The C3–F6 spin correlation in 3-fluorothiophene from density matrices under an energy cap

3-Fluorothiophene, C₄H₃FS, is the planar ring S–CH–C(F)–CH–CH, numbered 1 to 5 in that order, with F6 on C3. The ring atoms lie on a circle in the yz plane, with z pointing from its centre to S1 and numbers increasing from +z towards +y, and outside bonds are radial. It has S1–C2 = 1.72, C2–C3 = 1.38, C3–C4 = 1.42, C4–C5 = 1.38, C5–S1 = 1.72, C3–F6 = 1.34 and C–H = 1.09 Å. Ĥ is the Coulomb Hamiltonian of 8 π electrons (44 more are frozen) in 6 orbitals: π₁² π₂² π₃² π₄² of Hartree–Fock (RHF) in cc-pVDZ, and the 2 virtual π combinations closest to the STO-3G space. Its rounded integrals define a finite-basis problem, not the continuum one. Energies are in mEh, with totals counted from E(RHF) = −650.160 Eh. The Fock levels are π₁ −695 (84% on F6), π₂ −529 (33% on S1), π₃ −350 (42% on S1), π₄ −337 (35% on C2), π₅ 203 (33% on C5) and π₆ 341 (37% on C3). Percentages are uncertified weights of orbitals on atoms and, below, of vectors in excitations i → a of the RHF determinant (only the largest are listed).

ψ is the lowest of 105 ¹A′ states (in Cs), and A is the C3–F6 spin correlation, the scalar product of the π spins on the two atoms. Operators are projected on these states. Atomic orbitals are the valence STO-3G functions, projected on the active orbitals and Löwdin-orthogonalized. Enclose ⟨A⟩ in ψ by semidefinite programs over the 372 elements of the one- and two-electron density matrices, given the electron number N, the spin S and an upper bound U on the energy. Bounds are rounded outwards. Widths are taken from the printed bounds; other table entries, intermediate steps and diagnostics use unrounded values.

On the ¹A′ states, verified factorizations give A₋ = −0.75 ≤ A ≤ A₊ = 0.25. Every state has ⟨O†O⟩ ≥ 0 for O ~ aa (D), a†a† (Q) and a†a (G), and ⟨O†O + OO†⟩ ≥ 0 for aaa (T1) and a†aa (T2). For O ~ a†a that keep its spin and spatial symmetry, the eigenstate ψ also obeys 15 Brillouin equations ⟨[Ĥ, O]⟩ = 0 (B) and, being the lowest, stability, ⟨[O†, [Ĥ, O]]⟩ ≥ 0 (St). So ⟨A⟩ lies between the extremes of A over all density matrices that pass these tests and have ⟨Ĥ⟩ ≤ U; no gap is needed. With U = −46.75, from full CI, verified dual solutions give these intervals, whose widths are in units of 0.00374, the distance from RHF's −0.02068 to the uncertified true −0.01694:
conditions | largest block | seconds | energy ≥ | ⟨A⟩ | width
D and occupations ≤ 2 | 21 | 0.41 | −2343 | [−3.76, 2.26] | 1600
DQ | 21 | 0.66 | −88 | [−0.11, 0.02] | 35
DQG | 36 | 1.4 | −49.4 | [−0.032, −0.006] | 7.0
DQG + B | 36 | 1.5 | −49.4 | [−0.025, −0.010] | 4.0
DQG + T1 + T2 | 216 | 25 | −46.764 | [−0.0179, −0.0160] | 0.51
DQG + T1 + T2 + B | 216 | 27 | −46.764 | [−0.01743, −0.01649] | 0.25

B removes 42% of the DQG width. It cannot raise the energy bound, since the relaxed set is closed under orbital rotations. T1 and T2 take the distance from that bound to U from 2.65 to 0.014, for which a square-root law predicts a width of 0.026×√(0.014/2.65) ≈ 0.0019; it is 0.0019. Keeping occupations between 0 and 2, DQG + B gives [−0.026, −0.009] without D, [−0.065, 0.004] without Q and [−0.083, 0.015] without G.

On states of this N and S, with the squares O†O sorted by O's spin, the DQG certificates read, with rounded multipliers, A + 0.032 ⪰ 0.00327(U − Ĥ) + squares, whose mean in ψ includes 44% from singlet G, 21% from triplet G and 15% from singlet Q; and −0.006 − A ⪰ 0.00149(U − Ĥ) + squares, whose mean in ψ includes 46% from singlet Q, 24% from singlet G and 12% from triplet G. DQG's extreme one-electron density matrices (uncertified) differ most in:
element | at the minimum | in ψ | at the maximum
π₁–π₆ | 0.045 | 0.001 | −0.045
π₄–π₆ | −0.018 | 0.010 | 0.038
π₁–π₅ | −0.025 | 0.001 | 0.025
π₂–π₆ | −0.019 | 0.002 | 0.023
The minimum has |⟨[Ĥ, O]⟩| = 67 for the rotation of π₁ into π₆, and a violated doublet T2 condition, led by a†(π₄) a(π₃) a(π₅). The maximum has |⟨[Ĥ, O]⟩| = 69 for the rotation of π₁ into π₆, and a violated doublet T2 condition, led by a†(π₅) a(π₆) a(π₅).

Looser caps give these intervals, beside the extremes over genuine states under the same cap:
cap U | all ¹A′ states (uncertified) | DQG | DQG + B | DQG + B + St
none | – | [A₋, A₊] | [A₋, A₊] | [−0.74, 0.25]
0 (RHF) | [−0.11, 0.01] | [−0.12, 0.02] | [−0.076, 0.011] | [−0.076, 0.009]
−45.4 (CISD) | [−0.027, −0.009] | [−0.036, −0.004] | [−0.027, −0.009] | [−0.027, −0.010]
−46.75 (full CI) | [−0.0176, −0.0163] | [−0.032, −0.006] | [−0.025, −0.010] | [−0.025, −0.011]

Under the RHF cap, DQG + B gives a narrower interval than perfect knowledge of which density matrices belong to states would. The RHF value, −0.020677, is first excluded by DQG + T1 + T2, and DQG + T1 + T2 + B proves that correlation in this space raises ⟨A⟩ by 0.00324 to 0.00419. ⟨A⟩ is negative, as DQG is the first to prove.